He⁺ in a spherical cavity with a harmonic potential: Temple and Lehmann bounds

In atomic units, H = −½∇² − 2/r + 0.03125r² acts in the 3D continuum region r < 4, with ψ = 0 at r = 4. Enclose E, the lowest level with ℓ = 1. Levels are counted within that sector.

Bounds, including intermediate ones, are rounded outwards (lower ones down, upper ones up). Gaps and percentages come from the printed numbers.

If E < ρ ≤ E₂, the second level, then (H − E)(H − ρ) ≥ 0. That gives Temple's E ≥ ⟨H⟩ − variance/(ρ − ⟨H⟩) whenever ⟨H⟩ < ρ. The term 0.03125r² is at least 0. Removing the wall at r = 4 lowers every level, to the Coulomb level n = 1 + 2 = 3, so E₂ ≥ −2²/(2·3²) ≥ −0.2223. A share 0.52 of the kinetic energy holds −2/r above its level n = 2, −0.5/0.52. The other 0.48 sees the empty cavity, whose second level exceeds 1.864, so E₂ ≥ 0.48·1.864 − 0.5/0.52 ≥ −0.06682. The tangent 2/r ≤ 1/r² + 1 turns the empty cavity's Bessel order 3/2 into 1/2. That function's second positive zero exceeds 6.283, so E₂ ≥ 6.283²/32 − 1 ≥ 0.2336. Rounding down, take ρ = 0.2.

Put r = 4x and write the radial function as r f(x). On 0 < x < 1,
  Hf = [−x f″ − 4f′ − (16 − 16x³)f]/(32x).
The measure is x⁴ dx, and f needs f(1) = 0. The first three basis functions are
  f₁ = 1 − x,  Hf₁ = −(3/8)/x + 1/2 + ½x² − ½x³
  f₂ = x − x²,  Hf₂ = −(1/8)/x − 3/16 + ½x + ½x³ − ½x⁴
  f₃ = x² − x³,  Hf₃ = −5/16 + (1/16)x + ½x² + ½x⁴ − ½x⁵
i, j | ⟨fᵢ, fⱼ⟩ | ⟨fᵢ, Hfⱼ⟩ | ⟨Hfᵢ, Hfⱼ⟩
1, 1 | 1/105 | −1/10080 | 23/6336
1, 2 | 1/168 | 1/1260 | 193/50688
2, 2 | 1/252 | 29/22176 | 25561/5765760
1, 3 | 1/252 | 1/990 | 6025/1537536
2, 3 | 1/360 | 611/443520 | 1405/288288
3, 3 | 1/495 | 4111/2882880 | 64499/11531520

Alone, f₁ has ⟨H⟩ = −1/96 ≈ −0.0104 and variance 0.38105. Subtracting 0.38105/0.2104 ≈ 1.81 gives E ≥ −1.83.
The 2×2 secular equation 2640ε² − 2920ε − 849 = 0 has roots −0.23907 and 1.3452 (rounded up), so E ≤ −0.23907. Lehmann's vector, which maximizes the Temple bound, is near
  f = 4f₁ − 3f₂ = 4 − 7x + 3x²,
  Hf = −(9/8)/x + 41/16 − (3/2)x + 2x² − (7/2)x³ + (3/2)x⁴,
with ⟨H⟩ = −983/5016 ≈ −0.1960 and variance 0.10743. Subtracting 0.10743/0.396 ≈ 0.2713 gives E ≥ −0.468.
The 3×3 secular equation ε³ − 4.25590ε² + 1.77021ε + 0.899193 ≈ 0 has roots −0.29078, 0.83259 and 3.7141 (rounded up), so E ≤ −0.29078. Lehmann's vector is near
  f = 9f₁ − 15f₂ + 7f₃ = 9 − 24x + 22x² − 7x³,
  Hf = −(3/2)/x + 41/8 − (113/16)x + 8x² − 12x³ + 11x⁴ − (7/2)x⁵,
with ⟨H⟩ = −14585/52468 ≈ −0.27798 and variance 0.03013. Subtracting 0.03013/0.4780 ≈ 0.06303 gives E ≥ −0.3411.

More polynomials close the gap, which is given relative to Δ = E₂ − E ≈ 1.10:
functions | Ritz upper | Temple with Ritz's vector | Lehmann lower | gap/Δ | seconds
1 | 0.0 | −1.9 | −1.9 | 1.7 | 0.001
2 | −0.23 | −0.70 | −0.47 | 0.22 | 0.002
3 | −0.290 | −0.379 | −0.337 | 0.043 | 0.003
4 | −0.2956 | −0.3027 | −0.2999 | 0.0039 | 0.003
6 | −0.2958985 | −0.2959099 | −0.2959050 | 5.9e-6 | 0.007
8 | −0.295898685 | −0.295898716 | −0.295898700 | 1.4e-8 | 0.01

The lower bound that each floor gives, with three functions (the last is min Hψ/ψ for a polynomial with one node):
floor | ρ | Lehmann
free atom | −0.2223 | −0.6582
shared kinetic energy | −0.06682 | −0.3975
inverse-square tangent | 0.2336 | −0.3334
local energy | 0.8 | −0.3011
At ρ = 0.2, raising the lower bound from −0.337 to −0.295898700 closes 87% of the 3-function gap.

The sector's lowest level of H + gr² is concave in g, with slope ⟨r²⟩. Local-energy bounds put it above −0.292199 at g = 0.001, above −0.299611 at g = −0.001 and below −0.295898 at g = 0. The two chords give 3.699 ≤ ⟨r²⟩ ≤ 3.713.